14 s and d bosons between the U(5), O(6) and SU(3) limits: the lowest L = 2 level

In the interacting boson model of a nucleus, 14 bosons occupy one s and five d states. With n_d the number of d bosons, d̃_m = (−1)^m d_(−m) and T_k = [d† × d̃] coupled to rank k,
H = 50 n_d − Q·Q + n_d², Q = d†s + s†d̃ − 0.8 (√7/2) T₂,
in units of the quadrupole strength. Bound E, the lowest energy with angular momentum L = 2.

After allowing for any numerical error, bounds are rounded outwards (lower ones down, upper ones up), and gaps come from the printed numbers. In the pair matrices, diagonal elements are rounded down, and the others away from zero.

Q = 0.2 Q′ + 0.8 Q″ mixes generators of O(6) and SU(3), so Q·Q = 0.2 Q′·Q′ + 0.8 Q″·Q″ − 0.28 T₂·T₂. In the labels σ of O(6) and τ of O(5), Q′·Q′ = σ(σ + 4) − τ(τ + 3), while Q″·Q″ = C/2 − 3L(L + 1)/8 with the SU(3) Casimir C = λ² + μ² + λμ + 3λ + 3μ, and T₂·T₂ = [4n_d(n_d + 5) − 4τ(τ + 3) + L(L + 1)]/14. So at L = 2, H = f − 0.2 σ(σ + 4) − 0.4 C, with f = 50.4 n_d + 1.08 n_d² + 0.12 τ(τ + 3) + 1.92, and E is at least the sum of the parts' minima. This L allows τ = 1, 2, 4, 5, 7, … with n_d = τ, τ + 2, …, and f is least at n_d = 1, τ = 1. With σ ≤ 14 and C ≤ 28·31 (at λ = 28, μ = 0), E ≥ 53.88 − 50.4 − 347.2 ≥ −343.72. The first two parts both conserve τ, and together are tridiagonal in n_d, since σ(σ + 4) = 14·18 − P†P with P = d̃·d̃ − s². At τ = 1 the diagonal is (34.68, 137.72, 252.6, 379.32, 517.88, 668.28, 830.52) and the off-diagonal −0.2·(√2184, √3960, √4752, √4368, √3000, √1224), with no eigenvalue below 33.83. Next, τ = 2 has none below 83.36, τ = 4 none below 190.98 and τ = 5 none below 249.03, nor do the remaining τ. So E ≥ 33.83 − 347.2 ≥ −313.37.

H is also a sum over 91 pairs, once one-body terms are shared among 13 partners. On the pair states (s², d²) of spin 0, (sd, d²) of spin 2 and d² of spin 4, the pair Hamiltonian, rounded so that its lowest eigenvalues can only fall, is [−0.7693, −4.4722; −4.4722, 7.28], [1.3753, 2.9934; 2.9934, 10] and 8.88, with lowest eigenvalues ≥ −2.7612, 0.4381 and 8.88. So E ≥ 91·(−2.7612) ≥ −251.27. Fixing ⟨L·L⟩ = 6 gives −145.41. That optimum is no state, since its unrounded moments give ⟨|d†s − s†d̃|²⟩ ≈ −85 and ⟨T₃·T₃⟩ ≈ −6.8.

Squares of one-body operators can't be negative, so they can be subtracted from H first, as can any multiple of L·L − 6, which vanishes in this sector. The best choice, rounded, is O₁†·O₁ + 1.08 (L·L − 6), with O₁ = −0.48 d†s + 1.11 s†d̃ + 0.42 (√7/2) T₂. The pair matrices become [−0.8753, −2.0894; −2.0894, 18.4598], [−0.7216, 2.4984; 2.4984, 15.4495] and −1.0992, with lowest eigenvalues ≥ −1.0986, −1.0988 and −1.0992. So E ≥ 91·(−1.0992) ≥ −100.03. Unrounded, the bound is −99.97. Reoptimized, it falls to −119.19 without the squares of rank 2, while any other one kind can be left out to these digits.

The lowest L = 2 states of the three symmetry limits, and diagonalization (564 states), give upper bounds. The relaxations' moments are uncertified.
source | bound on E | ⟨n_d⟩ | ⟨n_d²⟩ | ⟨Q·Q⟩
U(5) vibrator | ≤ −42.11 | 1.00 | 1.00 | 93.12
O(6) γ-soft rotor | ≤ 81.60 | 6.20 | 42.23 | 270.63
SU(3) rotor | ≤ 157.66 | 9.02 | 84.75 | 378.33
diagonalization | ≤ −83.88 | 2.29 | 7.33 | 205.89
with squares (40 ms) | ≥ −99.97 | 1.53 | 6.15 | 182.59
pairs and L·L (20 ms) | ≥ −145.41 | 1.28 | 17.86 | 227.04
So −99.97 ≤ E ≤ −83.88, with the lower bound from the unrounded squares, which aren't printed. Relative to the quadrupole energy 205.89, the gaps are 126% for the separate Casimirs, 111% for the tridiagonal bound, 30% for pairs with ⟨L·L⟩ fixed and 7.8% with squares. Those last two fix only the mean of L·L, and mixing 3/406 of the true L = 28 level into the L = 0 one meets that at the energy (3/406)·808.08 + (403/406)·(−103.67) ≈ −96.93, which no positivity condition could exclude.

Two lower bounds and the upper bound, for even L up to 8:
L | tridiagonal | with squares | E ≤
0 | −361.95 | −106.43 | −103.67
2 | −313.37 | −99.97 | −83.88
4 | −259.36 | −84.76 | −55.80
6 | −199.93 | −60.66 | −19.83
8 | −135.10 | −27.60 | 23.46
E(2) − E(0) lies between 3.70 and 22.55, and the ratio [E(4) − E(0)]/[E(2) − E(0)] between 0.95 and 12.94.